Ground-state energy of soft matter in the plane with the flat-topped repulsion exp(−(r/2.05)⁸)

Identical classical particles lie in the plane at mean density 1, with the pair energy v(r) = exp(−(r/2.05)⁸). They may coincide. Bound e₀, the infimum of the energy per particle e over all periodic configurations, with any cell and any number of particles in it.

Bounds are rounded outwards (lower ones down, upper ones up). Unless stated otherwise, gaps come from the printed bounds.

Poisson summation gives, for any smooth and rapidly falling radial h,
e = [ĥ(0) − h(0)]/2 + ½ Σ n (v − h)(r) + ½ Σ m ĥ(k),
where n is the mean number of partners at distance r, m ≥ 0 is the Bragg intensity at |k| > 0 (1 for each reciprocal vector of a lattice), and transforms use exp(−2πik·x). The first term is Cohn and Kumar's bound if h ≤ v and ĥ ≥ 0. Numerically v̂(0) = 11.97, and v̂ dips to −1.2 at k = 0.41, so h = v isn't allowed. The triangular crystal has its first Bragg shell at 1.075, and putting that at the dip would take (1.075/0.41)² = 6.9 particles per site.

The best trial crystal from a wider scan, and four of its rivals, with each pair on a site costing v(0) = 1. Both v and e use the unrounded r, and e covers all shells, with the tail bounded.
crystal | per site | first three r (n) on other sites | v(r) | e, at most
triangular | 5 | 2.403 (30), 4.162 (30), 4.806 (30) | 0.0284, <10⁻¹², <10⁻¹² | 2.4257
triangular | 6 | 2.632 (36), 4.559 (36), 5.264 (36) | 0.000619, <10⁻¹², <10⁻¹² | 2.512
square | 6 | 2.449 (24), 3.464 (24), 4.899 (24) | 0.0157, <10⁻¹², <10⁻¹² | 2.689
triangular | 7 | 2.843 (42), 4.924 (42), 5.686 (42) | 1.14×10⁻⁶, <10⁻¹², <10⁻¹² | 3.001
square | 7 | 2.646 (28), 3.742 (28), 5.292 (28) | 0.000454, <10⁻¹², <10⁻¹² | 3.007
Thick alternating slabs of two crystals do better: triangular with 6 per site (volume 0.9 per particle, e ≤ 2.6415) and triangular with 5 per site (volume 1.06 per particle, e ≤ 2.1671). The lever rule gives them 3/8 and 5/8 of the particles, so e₀ ≤ 2.3450.

A certificate of degree 3. With x = 0.2πr² and y = πk²/0.2, the transform takes x, x², x³ times e⁻ˣ to 1 − y, 2 − 4y + y², 6 − 18y + 9y² − y³ times 0.2^(−1) e⁻ʸ. So
h = (0.9995 + 0.08681x + 0.257x² − 0.08139x³) e⁻ˣ has
ĥ = 0.2^(−1) (1.11197 + 0.35021y − 0.47551y² + 0.08139y³) e⁻ʸ.
Interval arithmetic proves h ≤ v and ĥ ≥ 0. It's nearly tight at r = 0 (v = 1.000, h = 0.9995), r = 2.49 (v = 0.008759, h = 0.008663) and k = 0.47 (ĥ = 0.00035). With ĥ(0) = 5.5599 it gives e₀ ≥ 2.280.

Higher degrees, verified in the same way, with the best of five widths. Gaps are relative to the upper bound. The shells (uncertified) are the first with a weight over 0.001 in the relaxed optimum, the cheapest n, m ≥ 0 that obey Poisson's formula to that degree. No configuration need have them.
degree | x/πr² | r (n) | k (m) | lower bound | gap | seconds (for that width)
3 | 0.2 | 0 (4.29), 2.493 (33.2) | 0.471 (6.28) | 2.2837 | 2.6% | 0.04
7 | 0.2 | 0 (4.34), 2.486 (32.2), 4.449 (51.1) | 0.465 (6.03), 0.832 (9.44) | 2.3210 | 1.0% | 0.06
15 | 0.2 | 0 (4.35), 2.485 (32.1), 4.309 (32.7) | 0.465 (6), 0.806 (6.11) | 2.3254 | 0.84% | 0.1
27 | 0.3 | 0 (4.35), 2.485 (32.1), 4.304 (32.1) | 0.465 (6), 0.805 (6) | 2.3255 | 0.83% | 0.2
Degree 41 gave no better verified bound. So 2.3255 ≤ e₀ ≤ 2.3450.

The gap, from unrounded values, shell by shell in the best trial state (within a slab, m is multiplied by its density):
crystal, per site | shell | n or m | share of gap
triangular, 6 | r = 0 | 5 | under 0.1%
triangular, 6 | r = 2.497 | 36 | 3.2%
triangular, 6 | k = 0.462 | 6.67 | 0.5%
triangular, 6 | k = 0.801 | 6.67 | under 0.1%
triangular, 5 | r = 0 | 4 | under 0.1%
triangular, 5 | r = 2.474 | 30 | 4.2%
triangular, 5 | k = 0.467 | 5.66 | 0.6%
triangular, 5 | k = 0.808 | 5.66 | under 0.1%
The density difference between the slabs, which is intensity near k = 0, supplies 91.4%. Farther shells supply 0.1%.

The last h also proves e₀ ≥ 2.8255ρ − 0.5 at every density ρ. If no two particles are closer than r₀, h ≤ v is only needed beyond it, and degree 41 gives e ≥ 2.3283 for r₀ = 0.05, e ≥ 2.3368 for r₀ = 0.1 and e ≥ 2.480 for r₀ = 0.2. So no configuration that keeps all particles 0.2 apart can reach e₀.